Effective mass along ∇x from the ground state's density, in a hexagonal lattice with space group P6₃22

In the infinite continuum, H = −∇² + (∇²√ρ)/√ρ has ground state √ρ, where

ρ = 1 + 0.04 C₁ − 0.2 C₂ + 0.06 C₃
C₁ = cos x + cos y + cos(x − y)
C₂ = [sin x − sin y − sin(x − y)] sin z
C₃ = [sin(2x − y) − sin(x − 2y) − sin(x + y)] cos z

The coordinates are the phases of the reciprocal basis vectors, in which ∇² = ∂x² + ∂x∂y + ∂y² + 1.5∂z². For small k along ∇x the lowest band is φ|k|². Bound φ = m/m*, which is also a mean-field condensate's superfluid fraction at this density.

Bounds are rounded outwards (lower ones down, upper ones up). Percentages come from the printed numbers.

For periodic u, the state √ρ exp(iκ(x + u)) has energy κ²J, where J = ⟨ρ|∇(x + u)|²⟩ is a mean over the cell. The best u is exact to order κ², so φ = min J. Subdividing the cell proves 0.42 ≤ ρ ≤ 1.46, so φ ≥ 0.42. By Cauchy–Schwarz, any conserved current also gives a lower bound. A uniform one gives φ ≥ 1/⟨1/ρ⟩ ≥ 0.95. At fixed x, ρ averages to 1 + 0.04 cos x, so the best u(x) gives the harmonic mean of that, φ ≤ 0.9993.

Any u has a residual r = ∇·ρ∇(x + u), and correcting it would lower J by exactly ⟨r (−∇·ρ∇)⁻¹ r⟩. Replacing ρ there by its extremes puts the minimum between J − R/0.42 and J − R/1.46, where R = ⟨r (−∇²)⁻¹ r⟩. These 33 waves are needed, with −∇²f = tf:

wave | t | mean square
f₁ = sin x | 1 | 1/2
f₂ = sin y + sin(x − y) | 1 | 1
f₃ = cos x sin z | 2.5 | 1/4
f₄ = cos y sin z + cos(x − y) sin z | 2.5 | 1/2
f₅ = cos(2x − y) cos z − cos(x + y) cos z | 4.5 | 1/2
f₆ = sin z | 1.5 | 1/2
f₇ = cos y cos z − cos(x − y) cos z | 2.5 | 1/2
f₈ = sin(2x − y) + sin(x + y) | 3 | 1
f₉ = sin 2x | 4 | 1/2
f₁₀ = sin 2y + sin(2x − 2y) | 4 | 1
f₁₁ = cos(2x − y) sin z + cos(x + y) sin z | 4.5 | 1/2
f₁₂ = cos(x − 2y) sin z | 4.5 | 1/4
f₁₃ = cos 2x sin z | 5.5 | 1/4
f₁₄ = cos 2y cos z − cos(2x − 2y) cos z | 5.5 | 1/2
f₁₅ = cos 2y sin z + cos(2x − 2y) sin z | 5.5 | 1/2
f₁₆ = sin x cos 2z | 7 | 1/4
f₁₇ = sin y sin 2z − sin(x − y) sin 2z | 7 | 1/2
f₁₈ = sin y cos 2z + sin(x − y) cos 2z | 7 | 1/2
f₁₉ = cos(3x − y) cos z − cos(2x + y) cos z | 8.5 | 1/2
f₂₀ = cos(3x − 2y) cos z − cos(x + 2y) cos z | 8.5 | 1/2
f₂₁ = sin 3x | 9 | 1/2
f₂₂ = sin 3y + sin(3x − 3y) | 9 | 1
f₂₃ = sin(2x − y) cos 2z + sin(x + y) cos 2z | 9 | 1/2
f₂₄ = sin 2x cos 2z | 10 | 1/4
f₂₅ = sin 2y sin 2z − sin(2x − 2y) sin 2z | 10 | 1/2
f₂₆ = sin 2y cos 2z + sin(2x − 2y) cos 2z | 10 | 1/2
f₂₇ = sin(4x − 2y) + sin(2x + 2y) | 12 | 1
f₂₈ = sin(3x − y) sin 2z − sin(2x + y) sin 2z | 13 | 1/2
f₂₉ = sin(3x − 2y) sin 2z − sin(x + 2y) sin 2z | 13 | 1/2
f₃₀ = sin(2x − 3y) sin 2z + sin(x − 3y) sin 2z | 13 | 1/2
f₃₁ = sin 3x cos 2z | 15 | 1/4
f₃₂ = sin 3y cos 2z + sin(3x − 3y) cos 2z | 15 | 1/2
f₃₃ = sin(4x − 2y) cos 2z + sin(2x + 2y) cos 2z | 18 | 1/2

∇x·∇C₁ = −f₁ − 0.5 f₂, ∇x·∇C₂ = f₃ − 0.5 f₄ and ∇x·∇C₃ = 1.5 f₅. So u = 0 has r = −0.04 f₁ − 0.02 f₂ − 0.2 f₃ + 0.1 f₄ + 0.09 f₅ and R = 0.04²×(1/2)/1 + 0.02²×1/1 + 0.2²×(1/4)/2.5 + 0.1²×(1/2)/2.5 + 0.09²×(1/2)/4.5 ≈ 0.008100, giving 0.9807 ≤ φ ≤ 0.9945. Next vary u in f₁, f₃, f₄ and f₅.

−∇·(C₁∇f₁) = (1/4) f₂ + (3/4) f₈ + f₉
−∇·(C₂∇f₁) = −(1/4) f₄ + (3/4) f₁₁ − f₁₃
−∇·(C₃∇f₁) = (1/4) f₇ − (1/2) f₁₄ − (5/4) f₁₉
−∇·(C₁∇f₃) = f₄ + (3/4) f₆ + (3/2) f₁₁ + (7/4) f₁₃
−∇·(C₂∇f₃) = (1/8) f₂ − (3/8) f₈ + (1/2) f₉ − (7/8) f₁₈ + (9/8) f₂₃ − (5/4) f₂₄
−∇·(C₃∇f₃) = −(5/8) f₁₇ + f₂₅ + (11/8) f₂₈
−∇·(C₁∇f₄) = 2 f₃ + f₄ + (3/2) f₆ + (3/2) f₁₁ + 3 f₁₂ + (7/4) f₁₅
−∇·(C₂∇f₄) = −(1/4) f₁ + (1/8) f₂ + (3/8) f₈ − (1/2) f₁₀ + (7/4) f₁₆ − (7/8) f₁₈ − (9/8) f₂₃ + (5/4) f₂₆
−∇·(C₃∇f₄) = (5/8) f₁₇ − f₂₅ + (11/8) f₂₉ − (11/8) f₃₀
−∇·(C₁∇f₅) = −(3/2) f₇ − (9/4) f₁₄ + 3 f₁₉ + 3 f₂₀
−∇·(C₂∇f₅) = (9/8) f₁₇ − (3/2) f₂₅ + (15/8) f₂₈ − (15/8) f₂₉
−∇·(C₃∇f₅) = (3/8) f₈ − (9/4) f₂₁ − (9/8) f₂₂ + (9/8) f₂₃ + (3/2) f₂₇ − (15/4) f₃₁ − (15/8) f₃₂ + (9/4) f₃₃

With coefficients c₁, c₃, c₄ and c₅, J = 1 + 0.04 c₁ + 0.1 c₃ − 0.1 c₄ − 0.09 c₅ + 0.5 c₁² + 0.05 c₁c₄ + 0.625 c₃² + 0.04 c₃c₄ + 1.27 c₄² + 2.25 c₅². Near its minimum, u = −0.042 f₁ − 0.081 f₃ + 0.041 f₄ + 0.02 f₅ has J ≈ 0.992119 and
r = −0.00005 f₁ − 0.02058 f₂ − 0.00078 f₃ + 0.0012 f₄ − 0.00003 f₆ + 0.00183 f₇ + 0.00996 f₈ − 0.00642 f₉ − 0.0041 f₁₀ − 0.0039 f₁₁ − 0.00492 f₁₂ + 0.01407 f₁₃ + 0.00054 f₁₄ − 0.00287 f₁₅ + 0.01435 f₁₆ − 0.000075 f₁₇ + 0.007 f₁₈ − 0.00555 f₁₉ − 0.0024 f₂₀ + 0.0027 f₂₁ + 0.00135 f₂₂ − 0.0288 f₂₃ + 0.02025 f₂₄ + 0.00132 f₂₅ + 0.01025 f₂₆ − 0.0018 f₂₇ + 0.0141825 f₂₈ − 0.0108825 f₂₉ + 0.0033825 f₃₀ + 0.0045 f₃₁ + 0.00225 f₃₂ − 0.0027 f₃₃.
Then R ≈ 0.000569 (its largest parts being 74% from f₂, 8.1% from f₂₃ and 5.8% from f₈), so 0.99076 ≤ φ ≤ 0.99173. The best u has the symmetry of ∇x·∇ρ, and all such waves up to a cutoff give:

symmetrized waves in u | J ≤ | φ ≥ | φ ≤ | width/(1 − φ) | time
12 with t ≤ 4.5 | 0.99165 | 0.99137 | 0.99157 | 2.4% | 1 ms
27 with t ≤ 8.5 | 0.99161 | 0.99140 | 0.99155 | 1.8% | 1 ms
61 with t ≤ 14.5 | 0.9915152 | 0.9915090 | 0.9915134 | 0.052% | 2 ms
137 with t ≤ 26.5 | 0.99151239 | 0.99151206 | 0.99151230 | 0.0028% | 3 ms

So 1.00856035 ≤ m*/m ≤ 1.00856061. Second order in ρ − 1 gives 1 − 0.008100, which is provably too high, by about 4.6% of 1 − φ. Along ∇z, φ lies in [0.97984, 0.97985], so that direction is heavier.

Changing the modulation gives:

ρ | second order | certified φ
1 + 0.02 C₁ − 0.1 C₂ + 0.03 C₃ | 0.99798 | [0.99793, 0.99794]
1 − 0.02 C₁ + 0.1 C₂ − 0.03 C₃ | 0.99798 | [0.99799, 0.99800]
1 − 0.2 C₂ + 0.06 C₃ | 0.99310 | [0.99296, 0.99297]
1 + 0.04 C₁ + 0.06 C₃ | 0.99790 | [0.99790, 0.99791]
1 + 0.04 C₁ − 0.2 C₂ | 0.99280 | [0.99243, 0.99244]